Cutting a C₂₃H₁₇ radical with four hexagons into fragments: lower bounds in the Hubbard model

The molecule is C₂₃H₁₇, with the SMILES [CH](c1ccccc1-c1ccccc1)c1cccc2ccccc12. Its 23 carbons, numbered in that order, have one π orbital each, and the 26 bonds are 1–2–…–13, 14–15–…–23, 1–14, 2–7, 8–13, 14–23 and 18–23. The Hamiltonian is H = −t Σ hᵢⱼ + U Σ nᵢ↑nᵢ↓, where hᵢⱼ = Σσ (c†ᵢσ cⱼσ + h.c.) hops along a bond. Here t = 1 and U = 12, so energies are in units of t.

We bound E₀, the lowest energy of this finite lattice model with 23 π electrons, using interacting pieces of at most six atoms.

Bounds are rounded outwards (lower ones down, upper ones up). Gaps and percentages come from the printed numbers.

From above, the best determinant found gives −4.293 and a matrix-product state of bond dimension 300 gives E₀ ≤ −5.668, with a hopping energy of −11.1. For a lower bound, put xᵢ = nᵢ − 1 and qᵢ = xᵢ²/2. Since Σxᵢ = 0, the on-site terms equal 12Σqᵢ. If H is cut into pieces, E₀ is at least the sum of their lowest eigenvalues, each taken over all electron numbers N and spins S (Anderson's bound).

Start with the bonds. Each term is shared equally among those of the 26 pieces that contain it. Like pieces share a row.

piece | how many | N, S | energy ≥
−h₁₂ + 6q₁ + 4q₂ | 10 | 2, 0 | −0.7016
−h₂₇ + 4(q₂ + q₇) | 4 | 2, 0 | −0.8285
−h₃₄ + 6(q₃ + q₄) | 12 | 2, 0 | −0.6056

So E₀ ≥ −10×0.7016 − 4×0.8285 − 12×0.6056 = −17.5972. The pieces' ground states disagree: ⟨q₂⟩ is 0.055 in {1, 2} but 0.073 in {2, 7} (the symmetry-averaged trial state has 0.024). Moving a little of a term to the piece where it contributes the higher energy raises the sum.

The next table tunes the shares, then adds a free-electron piece that spans the whole graph (its minimum is −Σ|one-electron levels|), and then lets overlapping pieces trade terms Sᵢ·Sⱼ, xᵢxⱼ and longer hops that cancel in the sum. A linking piece is a bond that those rings miss, with its neighbours if that makes at most six.

pieces | how many | atoms in each | equal | tuned | free piece | trades | gap/hopping energy | seconds
bonds | 26 | 2 | −17.60 | −17.41 | −17.27 | −17.27 | 105% | 3.5
stars (an atom and its neighbours) | 23 | 3–4 | −9.61 | −7.08 | −7.08 | −6.98 | 12% | 16
connected triples | 35 | 3 | −10.45 | −8.21 | −8.21 | −8.18 | 23% | 19
hexagons with linking pieces | 7 | 5–6 | −7.52 | −6.48 | −6.48 | −6.37 | 6.3% | 53
connected sets of four | 54 | 4 | −10.04 | −6.68 | −6.68 | −6.46 | 7.1% | 120
bonds with all their neighbours | 26 | 4–6 | −8.97 | −6.41 | −6.41 | −6.23 | 5.1% | 95

For the bonds with all their neighbours, the three steps remove 78%, 0% and 5% of the equal shares' gap.

Here is a whole certificate on the hexagons with linking pieces, with the shares from the column “tuned” rounded. A piece's slack is its mean in the trial state less its bound.

piece | copies | N, S | energy ≥ | slack
−0.8h₁₂ − 0.2h₁,₁₄ − 0.6h₂₃ − 0.5h₂₇ + 5.8q₁ + 12.3q₂ + 1.1q₃ + 0.3q₇ | 1 | 5, 1/2 | −0.498 | 0.081
−0.2h₁₂ − 0.8(h₁,₁₄ + h₁₄,₂₃) − 0.5h₁₄,₁₅ + 6.2q₁ − 0.1q₂ + 12.2q₁₄ + 0.3q₁₅ + 2.2q₂₃ | 1 | 4, 1 or 6, 1 | −0.612 | 0.161
−0.4h₂₃ − (h₃₄ + h₄₅ + h₅₆) − 0.5h₆₇ − 0.1q₂ + 10.9q₃ + 12(q₄ + q₅) + 10.7q₆ | 1 | 5, 1/2 or 7, 1/2 | −0.954 | 0.037
−0.5(h₂₇ + h₆₇ + h₈₉ + h₈,₁₃) − h₇₈ − 0.1q₂ + 1.3q₆ + 11.7q₇ + 12.3q₈ + 0.8(q₉ + q₁₃) | 1 | 6, 0 | −0.668 | 0.122
−0.5(h₈₉ + h₈,₁₃) − (h₉,₁₀ + h₁₀,₁₁ + h₁₁,₁₂ + h₁₂,₁₃) − 0.3q₈ + 11.2(q₉ + q₁₃) + 12(q₁₀ + q₁₁ + q₁₂) | 1 | 6, 0 | −1.212 | 0.024
−0.5h₁₄,₁₅ − 0.2h₁₄,₂₃ − (h₁₅,₁₆ + h₁₆,₁₇ + h₁₇,₁₈) − 0.4h₁₈,₂₃ − 0.2q₁₄ + 11.7q₁₅ + 12(q₁₆ + q₁₇) + 5.9q₁₈ + 3.7q₂₃ | 1 | 6, 0 | −1.077 | 0.196
−(h₁₈,₁₉ + h₁₉,₂₀ + h₂₀,₂₁ + h₂₁,₂₂ + h₂₂,₂₃) − 0.6h₁₈,₂₃ + 6.1(q₁₈ + q₂₃) + 12(q₁₉ + q₂₀ + q₂₁ + q₂₂) | 1 | 6, 0 | −1.500 | 0.232

So E₀ ≥ −0.498 − 0.612 − 0.954 − 0.668 − 1.212 − 1.077 − 1.500 = −6.521. The slacks add up to 0.853, which is this certificate's gap, and 27% of that lies in the piece on {18, 19, 20, 21, 22, 23}. The best entry in the table of all the cuts gives −6.23 ≤ E₀ ≤ −5.668.